Barta's bound for the XY model on a 16-site fragment of the face-centred cubic lattice

For 16 spins 1/2, H = Σ (−SᵢˣSⱼˣ − SᵢʸSⱼʸ) over 37 bonds: the path 1–2–…–6, the path 11–12–…–16, 1–3, 1–4, 2–4, 3–5, 3–6, 4–6, 5–7, 5–8, 5–9, 6–8, 6–9, 6–10, 7–9, 7–11, 8–9, 8–10, 8–11, 8–12, 9–11, 9–12, 10–12, 11–13, 11–14, 12–14, 13–15, 13–16, 14–16. Bound the lowest energy E with total Sᶻ = 0, and the step from E to the lowest energy with Sᶻ = 1.

Bounds are rounded outwards (lower ones down, upper ones up) unless marked “about”, and the stars' minima are rounded down. Errors and the step's range come from the printed bounds.

Every exchange element is −1/2, though the graph has odd loops, so E ≥ min Hψ/ψ for any ψ > 0 on the 12,870 configurations with 8 spins down. If a counts antiparallel bonds, ψ = 1 has Hψ/ψ = −0.5a. As a is at most 28 and averages 37×2×8×8/(16×15) = 296/15, −14 ≤ E ≤ −9.866.

Take ψ = tᵃ with t = 1.08. Exchanging an antiparallel bond's spins adds −½t^(the change in a) to the diagonal energy. The worst configuration at 11 of the 21 values of a:
a | configurations | down spins of the worst | Hψ/ψ
28 | 2 | {3,4,7,8,9,10,13,14} | −½(8t⁻² + 4t⁻³ + 8t⁻⁴ + 8t⁻⁵) ≥ −10.680
25 | 140 | {1,3,5,9,10,11,13,15} | −½(8 + 4t⁻¹ + 7t⁻² + 6t⁻³) ≥ −11.235
23 | 908 | {1,3,6,7,8,11,13,15} | −½(t² + 2t + 10 + 6t⁻¹ + 4t⁻²) ≥ −11.156
21 | 2568 | {3,4,5,6,10,11,13,14} | −½(t⁴ + 6t² + t + 6 + 5t⁻¹ + 2t⁻²) ≥ −10.892
19 | 1464 | {3…7,11,13,14} | −½(t⁴ + t³ + 8t² + 3t + 6) ≥ −10.596
17 | 852 | {1,2,7,8,10,11,12,13} | −½(t⁵ + 2t⁴ + 3t³ + 8t² + 2 + t⁻¹) ≥ −10.114
15 | 332 | {1,2,7,9,11,12,13,14} | −½(2t⁶ + 2t⁵ + 2t⁴ + 9t²) ≥ −9.666
13 | 156 | {1,3…7,9,15} | −½(2t⁶ + 2t⁵ + 2t⁴ + 5t² + 2) ≥ −8.333
11 | 52 | {3…9,11} | −½(t⁶ + 3t⁵ + t⁴ + t³ + 5t²) ≥ −7.224
9 | 4 | {1…8} | −½(2t⁴ + 2t³ + 2t² + 2t⁻¹ + t⁻²) ≥ −5.142
7 | 4 | {1…7,9} | −½(2t⁶ + 2t⁵ + 2t⁴ + t²) ≥ −5.000
The other values of a give at least −11.191, so E ≥ −11.235.

For comparison, a star of d bonds with Sᶻ = m has its lowest level at −Δ/4 − ½√((d+1)²/4 + (Δ² − 1)m²) if |m| ≤ (d − 1)/2, where Δ = 0 is the zz coupling. Its polarized states, at Δd/4, lie higher. H is half the sum of the stars of 3, 5 and 6 bonds around every site, with the minima −4/4, −6/4 and −½√(3.5² − 1×0.5²), so E ≥ ½(−6×1 − 4×1.5 − 6×1.733) = −11.199.

The eigenvector certifies −10.45247 ≤ E ≤ −10.45246. Barta's and Rayleigh's bounds, each optimized, with parameters counted after symmetry and errors relative to that upper end:
  tᵃ (1 parameter): −11.198 (7.1%) and −10.300 (1.5%)
  a factor per bond (10 parameters, 0.1 s): −10.897 (4.3%) and −10.401 (0.49%)
  + pairs at distance 2 (17 parameters, 0.3 s): −10.639 (1.8%) and −10.4498 (0.025%)
  + all pairs (20 parameters, 0.4 s): −10.573 (1.2%) and −10.45169 (0.0074%)
Rayleigh's best t is about 1.148, and at its unrounded value Barta's bound is about −12.0.

With 7 spins down, such functions give [−10.387, −10.29247]. So by them alone the step lies between −10.387 + 10.45169 = 0.06469 and −10.29247 + 10.573 = 0.28053. That sector's eigenvector certifies [−10.29305, −10.29304], and the two eigenvectors narrow the difference to [0.15941, 0.15943].